Onsager's bound for 19 line charges in a round harmonic trap

19 classical line charges (or point vortices) move in a plane: 15 of kind A (charge q = 1) and 4 of kind B (charge q = 2). A pair at distance r has the energy −qq′ ln r, and the trap gives each particle qρ²/2, where ρ is its distance from the centre. Enclose the lowest energy E₀.

Bounds are rounded outwards (lower ones down, upper ones up). Gaps come from the printed bounds.

Onsager's idea is to smear each charge over a disc of radius a. By Newton's theorem that can only lower the repulsions, and it adds the self-energy q²(1/8 − ½ ln a). The result is a charged fluid, whose energy is convex in its density, so it can't lie below the fluid's equilibrium.

The fluid. A layer that encloses the charge y balances at ρ² = y, and adds (y/2)(1 − ln y) per unit charge, whose integral is y²(3/8 − ¼ ln y). Here y runs from 0 to 23, so ρ runs from 0 to 4.7958 and the energy is −216.2941.

Smearing also raises a particle's trap energy by (1/4)qa². The two costs are least at a² = q, when the disc has the fluid's density, and then total q²(3/8 − ½ ln a). The table uses the unrounded a.
kind | a | cost each | cost in all
A | 1 | 0.375 | 5.6250
B | 1.4142 | 0.806853 | 3.2274
Subtracting 8.8524 gives E₀ ≥ −225.147.

The best of 300 numerical descents gives −225.147 ≤ E₀ ≤ −225.016. Its particles lie at these ρ:
kind | fluid | crystal | 2a | median distance to the nearest particle of any kind
A | 0.00–4.80 | 1 at 0.43, 5 at 1.78–2.36, 9 at 3.94–4.02 | 2.00 | 1.77
B | 0.00–4.80 | 1 at 1.76, 3 at 3.56–3.61 | 2.83 | 2.16

Overlapping discs account for 9.5% of the gap (uncertified, from unrounded values): 17 AA pairs within 2.00, the closest at 1.69 (4.6%); 15 AB pairs within 2.41, the closest at 2.13 (4.8%) and 2 BB pairs within 2.83, the closest at 2.69 (0.1%). The rest is the smeared crystal's energy above the fluid's. Relative to Σq² = 31, the gap is 0.42%. Other shapes, each at its best size, do no better:
smearing | lower bound | gap
hollow rings | −226.65 | 5.3%
Gaussian clouds | −225.745 | 2.4%
discs of one radius, 1.161 | −225.606 | 1.9%